The curvature of the energy in N for atoms coupled to cavities on a graph of five sites and seven bonds

The bonds ⟨ij⟩ are 1–2, 1–3, 2–3, 2–4, 2–5, 3–4, 3–5. N bosonic excitations hop by −Σ t(bᵢ†bⱼ + bⱼ†bᵢ). On sites 1, 4 and 5 a two-level atom holds at most one, at energy δ, and elsewhere a cavity holds any number, at energy 0. With E(N) the lowest eigenvalue, is G = E(N + 1) + E(N − 1) − 2E(N) positive?
  (a) N = 3; t = 2; δ = −1
  (b) N = 3; t = 2 on 2–3 and 1 elsewhere; δ = 0

Bounds are rounded outwards (lower ones down, upper ones up). Percentages come from the rounded numbers as printed.

(a) Take N = 2. Use the symmetric wavefunction ψ of the N positions, labelled by the sites' occupations. A hop from a site with n bosons then carries a factor n. No off-diagonal element is positive, so by Perron–Frobenius some ground state is nonnegative and has every symmetry. Up to the site permutations (1 4 5), (1 4) and (2 3), the amplitudes (with their weights) are ψ₁ on 11000 (12), ψ₂ on 10010 (6), ψ₃ on 02000 (2), ψ₄ on 01100 (2). The weight w counts the configurations that share an amplitude, times N!/Π nᵢ!. H is symmetric for the squared norm Σ wψ², and ⟨H⟩ = Σ wψ(Hψ)/Σ wψ². On the amplitudes, H acts as
  (Hψ)₁ = −3ψ₁ − 4ψ₂ − 2ψ₃ − 2ψ₄
  (Hψ)₂ = −8ψ₁ − 2ψ₂
  (Hψ)₃ = −12ψ₁ − 4ψ₄
  (Hψ)₄ = −12ψ₁ − 4ψ₃
For any positive ψ, the lowest level is a weighted average of the entry-by-entry ratios Hψ/ψ, as the overlap of ψ with that nonnegative ground state shows. So the least ratio is a lower bound (Barta), while ⟨H⟩ is an upper bound. ψ = (25, 20, 37, 37) gives Hψ = (−303, −240, −448, −448), with ratios of about −12.12, −12, −12.11, −12.11. The least gives E(2) ≥ −12.12, and ⟨H⟩ = (−90900 − 28800 − 33152 − 33152)/(7500 + 2400 + 2738 + 2738) ≤ −12.0970.

Take N = 3. The amplitudes (with their weights) are ψ₁ on 12000 (18), ψ₂ on 11100 (18), ψ₃ on 11010 (36), ψ₄ on 10011 (6), ψ₅ on 03000 (2), ψ₆ on 02100 (6). Now
  (Hψ)₁ = −ψ₁ − 4ψ₂ − 8ψ₃ − 2ψ₅ − 2ψ₆
  (Hψ)₂ = −4ψ₁ − ψ₂ − 8ψ₃ − 4ψ₆
  (Hψ)₃ = −4ψ₁ − 4ψ₂ − 4ψ₃ − 2ψ₄
  (Hψ)₄ = −12ψ₃ − 3ψ₄
  (Hψ)₅ = −18ψ₁ − 6ψ₆
  (Hψ)₆ = −6ψ₁ − 12ψ₂ − 2ψ₅ − 4ψ₆
ψ = (24, 24, 17, 15, 39, 39) gives Hψ = (−412, −412, −290, −249, −666, −666), with ratios of about −17.17, −17.17, −17.06, −16.6, −17.08, −17.08. The least gives E(3) ≥ −103/6 ≥ −17.1667, and ⟨H⟩ = (−177984 − 177984 − 177480 − 22410 − 51948 − 155844)/(10368 + 10368 + 10404 + 1350 + 3042 + 9126) ≤ −17.0999.

Take N = 4. The amplitudes (with their weights) are ψ₁ on 13000 (24), ψ₂ on 12100 (72), ψ₃ on 12010 (72), ψ₄ on 11110 (72), ψ₅ on 11011 (48), ψ₆ on 04000 (2), ψ₇ on 03100 (8), ψ₈ on 02200 (6). Now
  (Hψ)₁ = −ψ₁ − 6ψ₂ − 12ψ₃ − 2ψ₆ − 2ψ₇
  (Hψ)₂ = −2ψ₁ − 5ψ₂ − 4ψ₃ − 8ψ₄ − 2ψ₇ − 2ψ₈
  (Hψ)₃ = −4ψ₁ − 4ψ₂ − 2ψ₃ − 4ψ₄ − 4ψ₅
  (Hψ)₄ = −8ψ₂ − 4ψ₃ − 2ψ₄ − 4ψ₅
  (Hψ)₅ = −6ψ₃ − 6ψ₄ − 5ψ₅
  (Hψ)₆ = −24ψ₁ − 8ψ₇
  (Hψ)₇ = −6ψ₁ − 18ψ₂ − 2ψ₆ − 6ψ₈
  (Hψ)₈ = −24ψ₂ − 8ψ₇
ψ = (22, 22, 14, 14, 11, 39, 39, 39) gives Hψ = (−478, −478, −304, −304, −223, −840, −840, −840), with ratios of about −21.73, −21.73, −21.71, −21.71, −20.27, −21.54, −21.54, −21.54. The least gives E(4) ≥ −239/11 ≥ −21.7273, and ⟨H⟩ = (−252384 − 757152 − 306432 − 306432 − 117744 − 65520 − 262080 − 196560)/(11616 + 34848 + 14112 + 14112 + 5808 + 3042 + 12168 + 9126) = −6739/312 ≤ −21.5993.

Hence G ≥ −21.7273 − 12.12 − 2·(−17.0999) = 0.3525 and G ≤ −21.5993 − 12.097 − 2·(−17.1667) = 0.6371, a range of 57% of the uncertified numerical value 0.498. So G > 0, and at any chemical potential μ strictly between −4.9799 and −4.6274, E − μN is lower at N = 3 than at 2 or 4.

(b) Take N = 2. Up to the site permutations (1 4 5), (1 4) and (2 3), the amplitudes (with their weights) are ψ₁ on 11000 (12), ψ₂ on 10010 (6), ψ₃ on 02000 (2), ψ₄ on 01100 (2). Now
  (Hψ)₁ = −2ψ₁ − 2ψ₂ − ψ₃ − ψ₄
  (Hψ)₂ = −4ψ₁
  (Hψ)₃ = −6ψ₁ − 4ψ₄
  (Hψ)₄ = −6ψ₁ − 4ψ₃
ψ = (19, 11, 37, 37) gives Hψ = (−134, −76, −262, −262), with ratios of about −7.05, −6.91, −7.08, −7.08. The least gives E(2) ≥ −262/37 ≥ −7.0811, and ⟨H⟩ = (−30552 − 5016 − 19388 − 19388)/(4332 + 726 + 2738 + 2738) ≤ −7.0575.

Take N = 3. The amplitudes (with their weights) are ψ₁ on 12000 (18), ψ₂ on 11100 (18), ψ₃ on 11010 (36), ψ₄ on 10011 (6), ψ₅ on 03000 (2), ψ₆ on 02100 (6). Now
  (Hψ)₁ = −4ψ₂ − 4ψ₃ − ψ₅ − ψ₆
  (Hψ)₂ = −4ψ₁ − 4ψ₃ − 2ψ₆
  (Hψ)₃ = −2ψ₁ − 2ψ₂ − 2ψ₃ − ψ₄
  (Hψ)₄ = −6ψ₃
  (Hψ)₅ = −9ψ₁ − 6ψ₆
  (Hψ)₆ = −3ψ₁ − 6ψ₂ − 2ψ₅ − 4ψ₆
ψ = (19, 19, 10, 6, 40, 40) gives Hψ = (−196, −196, −102, −60, −411, −411), with ratios of about −10.32, −10.32, −10.2, −10, −10.275, −10.275. The least gives E(3) ≥ −196/19 ≥ −10.3158, and ⟨H⟩ = (−67032 − 67032 − 36720 − 2160 − 32880 − 98640)/(6498 + 6498 + 3600 + 216 + 3200 + 9600) ≤ −10.2817.

Take N = 4. The amplitudes (with their weights) are ψ₁ on 13000 (24), ψ₂ on 12100 (72), ψ₃ on 12010 (72), ψ₄ on 11110 (72), ψ₅ on 11011 (48), ψ₆ on 04000 (2), ψ₇ on 03100 (8), ψ₈ on 02200 (6). Now
  (Hψ)₁ = −6ψ₂ − 6ψ₃ − ψ₆ − ψ₇
  (Hψ)₂ = −2ψ₁ − 4ψ₂ − 2ψ₃ − 4ψ₄ − ψ₇ − ψ₈
  (Hψ)₃ = −2ψ₁ − 2ψ₂ − 4ψ₄ − 2ψ₅
  (Hψ)₄ = −4ψ₂ − 4ψ₃ − 2ψ₅
  (Hψ)₅ = −3ψ₃ − 3ψ₄ − 2ψ₅
  (Hψ)₆ = −12ψ₁ − 8ψ₇
  (Hψ)₇ = −3ψ₁ − 9ψ₂ − 2ψ₆ − 6ψ₈
  (Hψ)₈ = −12ψ₂ − 8ψ₇
ψ = (14, 14, 7, 7, 4, 31, 31, 31) gives Hψ = (−188, −188, −92, −92, −50, −416, −416, −416), with ratios of about −13.43, −13.43, −13.14, −13.14, −12.5, −13.42, −13.42, −13.42. The least gives E(4) ≥ −94/7 ≥ −13.4286, and ⟨H⟩ = (−63168 − 189504 − 46368 − 46368 − 9600 − 25792 − 103168 − 77376)/(4704 + 14112 + 3528 + 3528 + 768 + 1922 + 7688 + 5766) ≤ −13.3602.

Hence G ≥ −13.4286 − 7.0811 − 2·(−10.2817) = 0.0537 and G ≤ −13.3602 − 7.0575 − 2·(−10.3158) = 0.2139, a range of 112% of the numerical value 0.143. So G > 0, and at any chemical potential μ strictly between −3.2006 and −3.1469, E − μN is lower at N = 3 than at 2 or 4.